Replacing the long-range repulsion in a 12-dot piece of the triangular lattice by a short-range lower bound

The dots, with one orbital each, lie on a triangular grid:

   1
 2   3   4   5   6
   7   8       9  10
    11  12

The 19 nearest-neighbour bonds are 1–2–3–4–5–6, 7–8, 9–10, 11–12, 1–3, 2–7, 3–7, 3–8, 4–8, 5–9, 6–9, 6–10, 7–11, 8–11 and 8–12. The Hamiltonian is H = −t Σ hᵢⱼ + U Σ nᵢ↑nᵢ↓ + Σ Vᵢⱼnᵢnⱼ, where hᵢⱼ = Σσ (c†ᵢσ cⱼσ + h.c.) hops along a bond. Here t = 1 and U = 4, so energies are in units of t. The last sum has each pair of dots once. At r spacings apart, Vᵢⱼ is 2/r rounded to 0.01.

E₀ is the lowest energy of this finite extended Hubbard model with four electrons. How much of the repulsion can a short-range model keep, while staying below it as an operator?

Bounds are rounded outwards (lower ones down, upper ones up), and the uniform repulsion W is rounded down. Errors come from the printed numbers.

Up to one-body terms the repulsion is ½Σᵢⱼ Vᵢⱼnᵢnⱼ, with Vᵢᵢ = U. Some of its rows are:
dot 1: 4.00, 2.00, 2.00, 1.15, 0.76, 0.55, 1.15, 1.00, 0.58, 0.46, 0.76, 0.67
dot 2: 2.00, 4.00, 2.00, 1.00, 0.67, 0.50, 2.00, 1.15, 0.55, 0.44, 1.00, 0.76
dot 3: 2.00, 2.00, 4.00, 2.00, 1.00, 0.67, 2.00, 2.00, 0.76, 0.55, 1.15, 1.00
dot 4: 1.15, 1.00, 2.00, 4.00, 2.00, 1.00, 1.15, 2.00, 1.15, 0.76, 1.00, 1.15
dot 5: 0.76, 0.67, 1.00, 2.00, 4.00, 2.00, 0.76, 1.15, 2.00, 1.15, 0.76, 1.00
dot 6: 0.55, 0.50, 0.67, 1.00, 2.00, 4.00, 0.55, 0.76, 2.00, 2.00, 0.58, 0.76

Put xᵢ = nᵢ − ρᵢ, with ρ = (0.17, 0.3, 0.39, 0.14, 0.38, 0.57, 0.37, 0.33, 0.51, 0.49, 0.24, 0.11) rounded from the density of H's numerical ground state, so that Σxᵢ = 0; all eigenvalues below are on such neutral vectors. If V − W is positive semidefinite on them, dropping ½x·(V − W)x can only lower the energy. This is Onsager's argument, and it leaves the repulsion W and a one-body potential. The simpler model's ground state, tried in the full H, also gives an upper bound. A uniform on-site W can be as large as V's least eigenvalue, 1.230, whose charge pattern is (0.16, −0.15, −0.36, 0.48, −0.44, 0.22, 0.42, −0.27, 0.15, −0.18, −0.18, 0.15). With W = 1.22, the dropped term's mean in H's numerical ground state is spread over V's eigenvectors as follows.

eigenvalue v | ⟨x²⟩ along it | ½(v − 1.22)⟨x²⟩
1.230 | 0.3068 | 0.002
1.380 | 0.3236 | 0.026
1.427 | 0.3214 | 0.033
1.763 | 0.3408 | 0.093
1.861 | 0.2935 | 0.094
2.023 | 0.3817 | 0.153
2.489 | 0.3318 | 0.211
2.718 | 0.2014 | 0.151
3.816 | 0.2162 | 0.281
4.947 | 0.1570 | 0.293
7.484 | 0.0262 | 0.082

A small semidefinite program then chooses, for each of three ranges, a W that is positive semidefinite on neutral vectors and makes that mean nearly least, and V − W ⪰ 0 is checked exactly after rounding. The longest-ranged W is not shown. The table has each entry where some W isn't 0.

dot or pair | V | W on-site | W up to one bond
1 | 4.00 | 1.47 | 2.87
2 | 4.00 | 1.69 | 2.89
3 | 4.00 | 1.34 | 2.45
4 | 4.00 | 1.03 | 2.14
5 | 4.00 | 0.72 | 2.42
6 | 4.00 | 1.89 | 3.04
7 | 4.00 | 0.85 | 2.36
8 | 4.00 | 1.44 | 2.39
9 | 4.00 | 1.92 | 2.41
10 | 4.00 | 1.38 | 2.85
11 | 4.00 | 1.63 | 2.92
12 | 4.00 | 1.20 | 2.52
1–2 | 2.00 | 0 | 1.05
1–3 | 2.00 | 0 | 0.81
2–3 | 2.00 | 0 | 0.75
2–7 | 2.00 | 0 | 0.72
3–4 | 2.00 | 0 | 0.63
3–7 | 2.00 | 0 | 0.52
3–8 | 2.00 | 0 | 0.53
4–5 | 2.00 | 0 | 0.65
4–8 | 2.00 | 0 | 0.61
5–6 | 2.00 | 0 | 0.85
5–9 | 2.00 | 0 | 0.54
6–9 | 2.00 | 0 | 0.80
6–10 | 2.00 | 0 | 1.01
7–8 | 2.00 | 0 | 0.55
7–11 | 2.00 | 0 | 0.76
8–11 | 2.00 | 0 | 0.77
8–12 | 2.00 | 0 | 0.71
9–10 | 2.00 | 0 | 0.72
11–12 | 2.00 | 0 | 0.97

Each interacting model's energy is certified by Cholesky factorization in every spin sector, in about 2.3 s. The best determinant found gives −5.064, which is 0.254 above the last row's upper bound. Errors are measured from that bound, as shares of this correlation energy.

W | largest eigenvalue of V − W | dropped term's mean in H's state | Σ⟨nᵢ↑nᵢ↓⟩ in the simpler model | E₀ ≥ | E₀ ≤ | lower bound's error
none (Hartree) | 7.48 | 3.186 | 0.57 | −9.567 | −0.900 | 1673%
uniform on-site | 6.26 | 1.419 | 0.20 | −7.050 | −4.433 | 682%
on-site | 6.02 | 1.126 | 0.19 | −6.716 | −4.439 | 550%
up to one bond | 2.74 | 0.243 | 0.24 | −5.571 | −5.308 | 100%
up to two bonds | 1.11 | 0.115 | 0.24 | −5.436 | −5.317 | 46%
all of V | 0.00 | 0.000 | 0.24 | −5.319 | −5.318 | –

Cutting V off in the fluctuations x, while keeping the one-body potential, isn't safe. Taking U alone or U and the bonds' Vᵢⱼ as W leaves least eigenvalues of −2.77 and −2.99 in V − W, and gives energies of about −2.802 and −5.057, both above E₀. The uniform model's lowest state is a triplet, while the full model's is a singlet.